CN¹²⁺ at a bond length of 0.3: from a local energy fitted at a few configurations to a proof

An electron moves around two fixed nuclei on the z axis: A, of charge 7, at z = −0.15, and B, of charge 6, at z = 0.15. Its distances are a from A and b from B. E is the ground-state energy. In atomic units, without the constant Coulomb energy between A and B,
  H = −∇²/2 + V, with V = −7/a − 6/b.
A large variational calculation gives E ≈ −47.4529 (computed), and the continuum starts at 0. The task is to prove a lower bound without a basis set.

Use the prolate spheroidal coordinates λ = 10(a + b)/3 and μ = 10(a − b)/3, and let p = λ² − μ², so that λ ≥ 1, −1 ≤ μ ≤ 1 and V = 20μ/(3p) − 260λ/(3p). The lowest state is unique and has no nodes, so it is a function of λ and μ. With Δ = ∇²,
  |∇λ|² = 400(λ² − 1)/(9p), |∇μ|² = 400(1 − μ²)/(9p), ∇λ·∇μ = 0, Δλ = 800λ/(9p), Δμ = −800μ/(9p).

The local energy of φ = exp(−S) is
  W = Hφ/φ = V + ΔS/2 − |∇S|²/2.
For any state ψ of this form, integration by parts gives ⟨ψ|H − W|ψ⟩ = ∫|∇ψ − ψ∇φ/φ|²/2 ≥ 0, so E ≥ inf W (Barta's inequality). Here S must be finite inside the region. It may have cusps, but no kink across a surface, which would add a delta function to W. It is easy to choose the coefficients that maximize the lowest W on a sample of configurations, but that proves nothing, since the optimum tends to push W down wherever it is not sampled. So minimize W numerically to find a counterexample, a simple configuration where W is lower, add it to the sample, and optimize again. The coefficients are rounded one at a time, optimizing the rest again. Rounding can lower W a little. The final bound is a round number just below inf W, and its gap to E comes from the printed numbers. Where W can diverge, the constraint is that its leading coefficient is not negative. Limits are for ε → 0⁺.

Take S = αλ + βμ + γμ² + δ ln(2 + μ) + ηλ/(2 + λ), for which
  W = 400γ(1 − μ²)/(9p) + 20(20α − 39)λ/(9p) + 20(3 − 20β)μ/(9p) − 800γμ²/(9p) + 400ηλ/(9p(2 + λ)) − 400η(λ² − 1)/(9p(2 + λ)²) − 400ηλ²/(9p(2 + λ)²) + 400ηλ(λ² − 1)/(9p(2 + λ)³) − 400δμ/(9p(2 + μ)) − 200δ(1 − μ²)/(9p(2 + μ)²) − 200(α + η/(2 + λ) − ηλ/(2 + λ)²)²(λ² − 1)/(9p) − 200(1 − μ²)(β + 2γμ + δ/(2 + μ))²/(9p).
The last three terms of S were picked by scanning about 30 simple ones, with constants sized from the variational wave function. That scan already optimized S over all configurations, and proved E ≥ −47.83 with
  S = 1.428λ + 0.505μ − 0.451μ² − 0.6 ln(2 + μ) − 0.6λ/(2 + λ).
Here the coefficients are found again from a sample, and the known optimum's gap to E sets how finely to round, and when to stop.

Begin with a sample of typical configurations, drawn at random from the variational wave function and moved to the nearest points of a coarse grid:
  λ = 2, μ = −1 (on the axis, 0.15 from A): W ≈ −60 + 29.6α + 14.8β − 29.6γ + 14.8δ + 2.31η − (4.71α + 0.589η)²
  λ = 1.1, μ = −1 (on the axis, 0.015 from A): W ≈ −485.7 + 232.8α + 211.6β − 423.3γ + 211.6δ + 45.47η − (4.714α + 0.9811η)²
  λ = 1.25, μ = 0 (in the midplane): W ≈ −69.333 + 35.556α + 28.444γ − 3.5556δ + 5.8002η − (2.8284α + 0.53556η)² − (3.7712β + 1.8856δ)²
  λ = 2.5, μ = −1 (on the axis, 0.23 from A): W ≈ −42.54 + 21.16α + 8.466β − 16.93γ + 8.466δ + 1.115η − (4.714α + 0.4656η)²
  λ = 2.5, μ = −0.5 (0.30 from A): W ≈ −36.67 + 18.52α + 3.704β + 1.852γ + 1.235δ + 0.9755η − (4.41α + 0.4355η)² − (1.667β − 1.667γ + 1.111δ)²
  λ = 2.5, μ = 0 (in the midplane): W ≈ −34.67 + 17.78α + 7.111γ − 0.8889δ + 0.9364η − (4.32α + 0.4267η)² − (1.886β + 0.9428δ)²
  λ = 1.1, μ = 0 (in the midplane): W ≈ −78.8 + 40.4α + 36.7γ − 4.59δ + 7.89η − (1.96α + 0.409η)² − (4.29β + 2.14δ)²
  λ = 1.25, μ = −0.5 (0.11 from A): W ≈ −85.08 + 42.33α + 16.93β + 8.466γ + 5.644δ + 6.905η − (3.086α + 0.5843η)² − (3.563β − 3.563γ + 2.376δ)²
  λ = 2, μ = −0.5 (0.23 from A): W ≈ −47.11 + 23.7α + 5.926β + 2.963γ + 1.975δ + 1.852η − (4.216α + 0.527η)² − (2.108β − 2.108γ + 1.405δ)²
  λ = 2.5, μ = 1 (on the axis, 0.23 from B): W ≈ −40 + 21.16α − 8.466β − 16.93γ − 2.822δ + 1.115η − (4.714α + 0.4656η)²
The last four were added one at a time, because the fits to smaller samples overshot the computed E by too much.

Round 1. The best coefficients for the sample are about η = 1.6, δ = −0.29, γ = −0.257, β = 0.584 and α = 1.01, and the lowest W in it is then −46.95. That is above the computed E, so W must be lower somewhere else.
A counterexample is λ = 1 + ε, μ = 1 (at B), where
  εW → 200α/9 − 200β/9 − 400γ/9 − 200δ/27 + 400η/81 − 40.
With these coefficients that is −9.1, so W → −∞. Add it to the sample.

Round 2. The best coefficients for the sample are about η = −0.61, δ = −0.69, γ = −0.4485, β = 0.61 and α = 1.419, and the lowest W in it is then −47.33. That is above the computed E, so W must be lower somewhere else.
A counterexample is λ = 1, μ = 0.98 (between A and B, 0.0030 from B), where
  W ≈ −2023.569 + 1122.334α − 1099.888β − 2111.336γ − 371.5922δ + 249.4077η − (4.714045β + 9.239529γ + 1.581894δ)².
With these coefficients that is −56.28. Add it to the sample.

Round 3. The best coefficients for the sample are about η = −0.61, δ = −0.7, γ = −0.452, β = 0.6123 and α = 1.4195, and the lowest W in it is then −47.36. That is above the computed E, so W must be lower somewhere else.
A counterexample is λ = 1, μ = 0.9 (between A and B, 0.015 from B), where
  W ≈ −424.56 + 233.92α − 210.53β − 334.5γ − 75.238δ + 51.982η − (4.714β + 8.4853γ + 1.6255δ)².
With these coefficients that is −53.62. Add it to the sample.

Round 4. The best coefficients for the sample are about η = −0.61, δ = −0.73, γ = −0.465, β = 0.614 and α = 1.4222, and the lowest W in it is then −47.48.
A counterexample is λ = 1, μ = 0.8 (between A and B, 0.030 from B), where
  W ≈ −225.93 + 123.46α − 98.765β − 113.58γ − 38.108δ + 27.435η − (4.714β + 7.5425γ + 1.6836δ)².
With these coefficients that is −50.48. Add it to the sample.

Round 5. The best coefficients for the sample are about η = −0.59, δ = −0.76, γ = −0.479, β = 0.612 and α = 1.4222, and the lowest W in it is then −47.64.
A counterexample is λ = 1, μ = 0.6 (between A and B, 0.060 from B), where
  W ≈ −129.167 + 69.4444α − 41.6667β − 5.55556γ − 19.313δ + 15.4321η − (4.71405β + 5.65685γ + 1.81309δ)².
With these coefficients that is −49.11. Add it to the sample.

Round 6. The best coefficients for the sample are about η = −0.05, δ = −0.71, γ = −0.456, β = 0.618 and α = 1.335, and the lowest W in it is then −47.65.
A counterexample is λ = 1.3, μ = 0.8 (0.075 from B), where
  W ≈ −102.22 + 55.026α − 33.862β − 38.942γ − 13.066δ + 8.4804η − (3.8214α + 0.70182η)² − (2.7603β + 4.4164γ + 0.98581δ)².
With these coefficients that is −49.76. Add it to the sample.

Round 7. The best coefficients for the sample are about η = −0.6, δ = −0.5, γ = −0.425, β = 0.458 and α = 1.4267, and the lowest W in it is then −47.76.
A counterexample is λ = 1, μ = 0.7 (between A and B, 0.045 from B), where
  W ≈ −160.784 + 87.146α − 61.0022β − 40.9586γ − 25.6417δ + 19.3658η − (4.71405β + 6.59966γ + 1.74594δ)².
With these coefficients that is −48.09. Add it to the sample.

Round 8. The best coefficients for the sample are about η = −0.5, δ = −0.61, γ = −0.449, β = 0.52 and α = 1.4105, and the lowest W in it is then −47.77.
A counterexample is λ = 1.3, μ = 0.7 (0.090 from B), where
  W ≈ −90 + 48.1α − 25.9β − 17.4γ − 10.9δ + 7.42η − (3.57α + 0.656η)² − (3.07β + 4.3γ + 1.14δ)².
With these coefficients that is −48.09. Add it to the sample.

Round 9. The best coefficients for the sample are about η = −0.6, δ = −0.57, γ = −0.443, β = 0.491 and α = 1.4274, and the lowest W in it is then −47.80.
A counterexample is λ = 1, μ = 0.65 (between A and B, 0.053 from B), where
  W ≈ −142.57 + 76.96α − 50.024β − 20.587γ − 22.041δ + 17.102η − (4.714β + 6.1283γ + 1.7789δ)².
With these coefficients that is −47.86. Add it to the sample.

Round 10. The best coefficients for the sample are about η = −0.6, δ = −0.54, γ = −0.436, β = 0.475 and α = 1.4275, and the lowest W in it is then −47.80.
A counterexample is λ = 1, μ = −0.6 (between A and B, 0.060 from A), where
  W ≈ −141.667 + 69.4444α + 41.6667β − 5.55556γ + 18.424δ + 15.4321η − (4.71405β − 5.65685γ + 3.36718δ)².
With these coefficients that is −47.87. Add it to the sample.

Round 11. The best coefficients for the sample are about η = −0.59, δ = −0.57, γ = −0.443, β = 0.49 and α = 1.4258, and the lowest W in it is then −47.80.
No configuration is much lower now. With S = 1.4258λ + 0.49μ − 0.443μ² − 0.57 ln(2 + μ) − 0.59λ/(2 + λ), the inequality W ≥ −47.84, with its denominators cleared, was verified rigorously for all configurations by Bernstein subdivision. That proves E ≥ −47.84, which leaves a gap of 0.39 to the computed E. This bound is worse than the −47.83 that the scan had already proved. Without rounding, the lowest W in the sample could reach −47.80 (computed). So no coefficients can give more than about that, and the rest of the gap needs more terms.